56 particles with the screened vortex repulsion K₀(2r) in a periodic 2D cell

56 identical classical particles lie in a periodic cell of area 56, which is a square. They and their images interact by v(r) = K₀(2r). Enclose e₀, the least value of the energy per particle e.

Bounds, including those on the frustration, are rounded outwards (lower ones down, upper ones up). Gaps come from the printed bounds.

The edges are 7.483, 7.483, and the wave exp(2πik·x) with indices (n₁ n₂) has k² = q/56, where q = n₁² + n₂². Take Ewald's split v = s + w with s = ∫ exp(−τr²) exp(−1/τ) dτ/(2τ) over τ > π, and let a hat denote the Fourier transform. Then e = b + ½ Σ s(r) + ½ Σ m ŵ(k). The first sum is over a particle's partners and images, averaged over particles, and the second over k ≠ 0, with m = |Σ exp(2πik·x)|²/3136. The constant is b = [ŵ(0) − w(0)]/2 = 0.3557348741. Both sums are nonnegative, so e₀ ≥ 0.3557.

A Bravais lattice fits if its reciprocal basis has integer indices with determinant ±56. The best found are:
basis | q | first three r (partners) | ½ Σ s | ½ Σ m ŵ | e, at most
(8 0) (4 7) | 64, 65 | 1.069 (2), 1.077 (4), 1.856 (4) | 0.0068543096 | 0.0073538360 | 0.369943020
(3 7) (8 0) | 58, 64 | 1.018 (2), 1.069 (2), 1.15 (2) | 0.007242 | 0.007784 | 0.370761
(2 7) (8 0) | 53, 64 | 0.973 (2), 1.069 (2), 1.232 (2) | 0.00819 | 0.00883 | 0.37276
(6 −4) (2 8) | 52, 68 | 0.964 (2), 1.102 (2), 1.195 (2) | 0.00822 | 0.00888 | 0.37284
None of 304 numerical descents beats the first.

Following Delsarte and Yudin, move a function g(x) = Σ g_k cos(2πk·x)/56 from the first sum to the second. Both stay nonnegative if g lies below s summed over images and g_k ≥ −ŵ(k), and the bound rises by [g₀ − g(0)]/2. Linear programs find g, and Taylor bounds on boxes prove the inequality. Gaps are relative to the 0.0142 between b and the upper bound. Unused waves have g_k = 0, so their ½ Σ m ŵ is dropped, which is listed for the best trial on the same scale. The relaxed (dual) optimum can give an unused wave an impossible m ≤ −0.002, and the first with k² < 5.5 is named.
q up to | waves | lower bound | gap | dropped | violated | seconds
18 | 60 | 0.3568 | 93% | 52% | m(4 2) = −0.43 | 0.09
37 | 120 | 0.36104 | 63% | 52% | m(6 2) = −0.32 | 0.1
61 | 192 | 0.36242 | 53% | 52% | m(8 4) = −0.040 | 0.2
125 | 400 | 0.3698588 | 0.59% | under 0.1% | m(8 8) = −0.036 | 0.7 (second of two passes)
185 | 592 | 0.36994110 | 0.014% | under 0.1% | – | 0.6 (second of two passes)
281 | 884 | 0.369942983 | 0.00026% | under 0.1% | – | 0.7 (second of two passes)
So 0.369942983 ≤ e₀ ≤ 0.369943020. The smallest gaps also reflect the solver's tolerance, which tightens from row to row.

Some waves of the best certificate, with m averaged over those related by symmetry (uncertified; 0 means zero within the solvers' tolerance):
indices | number | q | k | ŵ | ŵ + g_k | m, relaxed | m, trial
(1 0) | 4 | 1 | 0.134 | 0.918 | 0.927 | 0 | 0
(1 1) | 4 | 2 | 0.189 | 0.755 | 0.762 | 0 | 0
(2 0) | 4 | 4 | 0.267 | 0.535 | 0.540 | 0 | 0
(6 3) | 8 | 45 | 0.896 | 0.0102 | 0.00346 | 0 | 0
(7 0) | 4 | 49 | 0.935 | 0.00759 | 0.00186 | 0 | 0
(5 5) | 4 | 50 | 0.945 | 0.00705 | 0.0014 | 0 | 0
(7 1) | 8 | 50 | 0.945 | 0.00705 | 0.00152 | 0 | 0
(6 4) | 8 | 52 | 0.964 | 0.00608 | 0.00086 | 0 | 0
(7 2) | 8 | 53 | 0.973 | 0.00565 | 0.00070 | 0 | 0
(7 3) | 8 | 58 | 1.018 | 0.00393 | 2.9×10⁻⁵ | 0 | 0
(6 5) | 8 | 61 | 1.044 | 0.00317 | 7.0×10⁻⁸ | 0 | 0
(8 0) | 4 | 64 | 1.069 | 0.00257 | 0 | 0.50 | 0.50
(7 4) | 8 | 65 | 1.077 | 0.00239 | 0 | 0.50 | 0.50
(8 1) | 8 | 65 | 1.077 | 0.00239 | 1.0×10⁻⁷ | 0 | 0
(8 2) | 8 | 68 | 1.102 | 0.00194 | 7.9×10⁻⁸ | 0 | 0
(6 6) | 4 | 72 | 1.134 | 0.00147 | 7.0×10⁻⁷ | 0 | 0
(8 3) | 8 | 73 | 1.142 | 0.00137 | 3.1×10⁻⁵ | 0 | 0
(7 5) | 8 | 74 | 1.150 | 0.00128 | 3.8×10⁻⁵ | 0 | 0
(8 4) | 8 | 80 | 1.195 | 0.000851 | 0.00022 | 0 | 0
(9 0) | 4 | 81 | 1.203 | 0.000795 | 0.00032 | 0 | 0

The infinite triangular crystal has e = 0.369938327. This cell provably frustrates it, by between 4.65×10⁻⁶ and 4.70×10⁻⁶ per particle.